Two atoms in a one-dimensional trap with a point barrier

Atoms A and B of masses 1 and 3 move on a continuous line, each in a harmonic trap with ħ = ω = 1, at whose centre sits a fixed point barrier C. Pairs repel by gδ(x − x′), with g(AB) = 0.5, g(AC) = 1 and g(BC) = 2. E is the lowest level of odd parity.

Bounds are rounded outwards (lower ones down, upper ones up). Gaps come from the printed numbers.

In mass-scaled coordinates this is a plane oscillator, where a pair of reduced mass μ makes a δ line of strength γ = g√μ: 0.5√(3/4) = 0.43301 for AB, 1√1 = 1.0000 for AC and 2√3 = 3.4641 for BC. Each ordering fills a wedge of angle φ, with cos²φ = (3/4) × 1/1² = 3/4 (30.00°) for BAC, cos²φ = (3/4) × 3/3² = 1/4 (60.00°) for ABC and φ = 90° for ACB. Free levels are 2, 2, 4, 4, 4, 4, 6, 6, …, and hard cores on all three pairs give 1 + 180°/90.00° in ACB, so 2 ≤ E ≤ 3.

In the free states with (1, 0) and (0, 1) quanta along and across AB, √π V = 0.43301 × [[1, 0], [0, 0]] + 1.0000 × [[3/4, 0.4330], [0.4330, 1/4]] + 3.4641 × [[1/4, −0.4330], [−0.4330, 3/4]] ≈ [[2.049, −1.067], [−1.067, 2.848]], with eigenvalues 1.309 and 3.588, so first order estimates 2 + 1.309/√π = 2.739.

Weinstein weakens each line by letting it act on only n Hermite modes. With G their free resolvent, each negative eigenvalue of 1/γ + G(ε) is a level lifted above ε. Take ε = 2.5 and the mode x exp(−x²/2), which leaves 1 for the motion across. On one line G = Γ(−0.25)/2Γ(0.25) = −0.6760. Between lines whose directions differ by θ, √π G = Σⱼ C(2j, j) 4⁻ʲ cos²ʲ⁻¹θ (cos²θ − 2j sin²θ)/(2j + 2 − ε):
AB and AC, θ = 30.00°: √(3/4) × [−1/0.5 + (1/8)/1.5 − (9/128)/3.5 − (135/1024)/5.5 − 0.144/7.5 + …], so the whole series gives G = −0.9931
AB and BC, θ = 60.00°: √(1/4) × [−1/0.5 − (5/8)/1.5 − (33/128)/3.5 − (85/1024)/5.5 − 0.0246/7.5 + …], so G = −0.7080
AC and BC, θ = 180° − 90.00°: G = 0 at a right angle.
On AB, AC and BC, 1/γ + G = [[2.3094 − 0.6760, −0.9931, −0.7080], [−0.9931, 1.0000 − 0.6760, 0], [−0.7080, 0, 0.2887 − 0.6760]], with eigenvalues −0.736, −0.0086 and 2.31. Of two free levels under 2.5, none can stay, so E ≥ 2.5. At 2.55, [[1.744, −0.903, −0.661], [−0.903, 0.435, 0], [−0.661, 0, −0.277]] lifts one of two, too few.

Rayleigh–Ritz with polynomials in each wedge's polar coordinates gives upper bounds. Gaps are relative to the shift from 2, about 0.504.
n | trial functions | lower | upper | gap | time
1 | 6 | 2.502 | 2.575 | 14% | 0.11 s
2 | 18 | 2.5038 | 2.5061 | 0.46% | 0.11 s
4 | 60 | 2.503905 | 2.503927 | 0.0044% | 0.17 s
8 | 126 | 2.5039205 | 2.5039235 | 0.00060% | 0.25 s
16 | 270 | 2.50392286 | 2.50392337 | 0.00010% | 0.38 s
So 2.50392286 ≤ E ≤ 2.50392337. Eight modes give 2.392 without AB (whose trial ⟨V⟩ is 0.058), 2.138 without AC (whose trial ⟨V⟩ is 0.224) and 2.036 without BC (whose trial ⟨V⟩ is 0.026).

The same methods enclose the other low levels of this symmetry.
level | free | bounds (lower at n = 8) | all cores hard
second | 2 | [2.864607, 2.864626] | 1 + 180°/60.00° ≈ 4.000 in ABC
third | 4 | [4.282165, 4.282169] | 3 + 180°/90.00° ≈ 5.000 in ACB
fourth | 4 | [4.469448, 4.469455] | 1 + 360°/90.00° ≈ 5.000 in ACB
fifth | 4 | [4.767047, 4.767071] | 3 + 180°/60.00° ≈ 6.000 in ABC
sixth | 4 | [4.809651, 4.809692] | 1 + 180°/30.00° ≈ 7.000 in BAC

Scaling all couplings:
g(AB), g(AC), g(BC) | lower at n = 16 | upper
0.05, 0.1, 0.2 | 2.0712066 | 2.0712067
0.25, 0.5, 1 | 2.3060732 | 2.3060735
1, 2, 4 | 2.7033482 | 2.7033492
5, 10, 20 | 2.9313235 | 2.9313252